Temple's bound by hand for the lowest Pᵉ level of charges −2, −1, +7 with masses 1, 1, ∞

Particles 1, 2 and 3 have charges −2, −1, +7 and masses 1, 1, ∞, and move in continuous space. With ħ = 1,
H = p₁²/2 + p₂²/2 − 14/r₁ − 7/r₂ + 2/r₁₂,
where r₁ and r₂ are measured from particle 3.
The Pᵉ sector has L = 1 and even parity. It has no s orbitals, so its continuum starts at E∞ = −24.5, the 2p energy of the pair (1, 3). Enclose its lowest level E₁ with a single exponential, relative to the binding energy B = E∞ − E₁.

Bounds are rounded outwards (lower ones down, upper ones up). Gaps and the final percentages come from the printed numbers.

The next level. Removing the positive term 2/r₁₂ lowers the first levels to −30.625 (2p2p), −245/9 (2p3p) and −26.031… (2p4p). On 2p2p and 2p3p, r₁₂ has the matrix D ≈ [0.8098, −0.2320; −0.2320, 1.830], and by Cauchy–Schwarz 1/r₁₂ is at least the operator that is D⁻¹ on them and 0 elsewhere (Bazley's projection). Adding 2D⁻¹ to their energies gives [−28.062, 0.325; 0.325, −26.088], with eigenvalues −28.114 and −26.036. 2p4p and the higher states stay put, so, rounding down, E₂ ≥ −26.04. With no level in between, (H − E₁)(H + 26.04) ≥ 0, which is Temple's E₁ ≥ ⟨H⟩ − σ²/(−26.04 − ⟨H⟩) for a state with ⟨H⟩ < −26.04 and variance σ².

An uncorrelated function. Take φ = A exp(−7r₁ − 2.8r₂), with wⱼ = xⱼ + iyⱼ, A = w₁z₂ − z₁w₂ and θᵢ the angle at particle i:
Hφ/φ = −28.42 − 1.4/r₂ + 2/r₁₂.
Here ⟨1/r₂⟩ = 1.4 and ⟨1/r₁₂⟩ = 2991/2401, so ⟨H⟩ ≈ −28.4200 − 1.9600 + 2.4915 = −27.8885, which rounds up to −27.888. Also ⟨1/r₁₂²⟩ = −6148/3969 + (320000/83349) ln(5/2) ≈ 1.969, ⟨1/r₂²⟩ = 196/75 and ⟨1/(r₂r₁₂)⟩ = 1564/735. The covariances of 1/r₂ and 1/r₁₂ are
[0.6533, 0.3839; 0.3839, 0.4172].
Weighted by the coefficients in Hφ/φ, the diagonal gives 1.280 + 1.669 and the cross terms −2.150, so σ² ≈ 0.799. Subtracting 0.799/1.848 gives −28.321 ≤ E₁ ≤ −27.888.

A correlated function. Take φ = A exp(−7r₁ − 3.2r₂ + 0.2r₁₂):
Hφ/φ = −29.66 − 0.6/r₂ + 1.2/r₁₂ + 1.4 cos θ₁ + 0.64 cos θ₂.
Here ⟨1/r₂⟩ = 71961/47584, ⟨1/r₁₂⟩ = 1938/1487, ⟨cos θ₁⟩ = 2981/7435 and ⟨cos θ₂⟩ = 20867/23792, so ⟨H⟩ ≈ −29.66000 − 0.90738 + 1.56395 + 0.56132 + 0.56132 = −27.88079, which rounds up to −27.8807. The covariances of 1/r₂, 1/r₁₂, cos θ₁ and cos θ₂ are
[0.7740, 0.4159, 0.1188, −0.08741; 0.4159, 0.4433, −0.02634, −0.05761; 0.1188, −0.02634, 0.1676, −0.01646; −0.08741, −0.05761, −0.01646, 0.02912].
Weighted by the coefficients in Hφ/φ, the diagonal gives 0.279 + 0.638 + 0.328 + 0.012 and the cross terms −0.938, so σ² ≈ 0.319. Subtracting 0.319/1.8407 gives −28.055 ≤ E₁ ≤ −27.8807.

For scale, a separate calculation with 91 Hylleraas terms gives −27.913428 ≤ E₁ ≤ −27.913386, whose upper end gives B ≈ 3.41. These are several choices of exp(−αr₁ − βr₂ + γr₁₂), some tuned on a coarse grid:
choice | α, β, γ | E₁ ≤ | σ² | E₁ ≥ | gap/B
hydrogenic | 7, 3.5, 0 | −27.657 | 2.265 | −29.06 | 0.41
tuned for ⟨H⟩ at γ = 0 | 7, 2.8, 0 | −27.888 | 0.799 | −28.321 | 0.13
tuned for Temple at γ = 0 | 7, 2.8, 0 | −27.888 | 0.799 | −28.321 | 0.13
tuned for ⟨H⟩ | 7, 3, 0.2 | −27.9038 | 0.295 | −28.063 | 0.047
tuned for Temple | 7, 3.2, 0.2 | −27.8807 | 0.319 | −28.055 | 0.051
exact cusps | 7, 3.5, 0.5 | −27.810 | 1.852 | −28.857 | 0.31

One more term, ψ = (1 + t f) A exp(−7r₁ − 3.2r₂ + 0.2r₁₂), with t chosen for the lower bound:
f | t | E₁ ≤ | σ² | E₁ ≥ | gap/B
r₁₂² | −0.023 | −27.872 | 0.305 | −28.039 | 0.049
r₁r₂ cos θ₃ | 0.076 | −27.8828 | 0.259 | −28.024 | 0.041
(r₁ − r₂)² | 0.017 | −27.885 | 0.302 | −28.049 | 0.048
r₂ | 0.067 | −27.8918 | 0.292 | −28.050 | 0.046
r₂² | 0.17 | −27.9066 | 0.235 | −28.033 | 0.037
The table leaves out f = r₁₂, r₁r₂, r₁ and (r₁₂ − r₂), each of which removes under 3% of the lower bound's error. For f = r₁r₂ cos θ₃, in Lehmann's form, E₁ ≥ −26.04 + ‖(H + 26.04)ψ‖²/⟨ψ|H + 26.04|ψ⟩ ≈ −26.04 − (3.708 − 1.432t + 8.960t²)/(1.841 + 0.03105t − 0.4403t²), which at t = 0.076 is at least −28.024.

Measured from −27.913386, that function's upper bound is 0.90% of B higher and its lower bound 3.2% lower, against 80% without repulsion. Bazley's small matrix itself gives E₁ ≥ −28.12, which is 6.1% lower.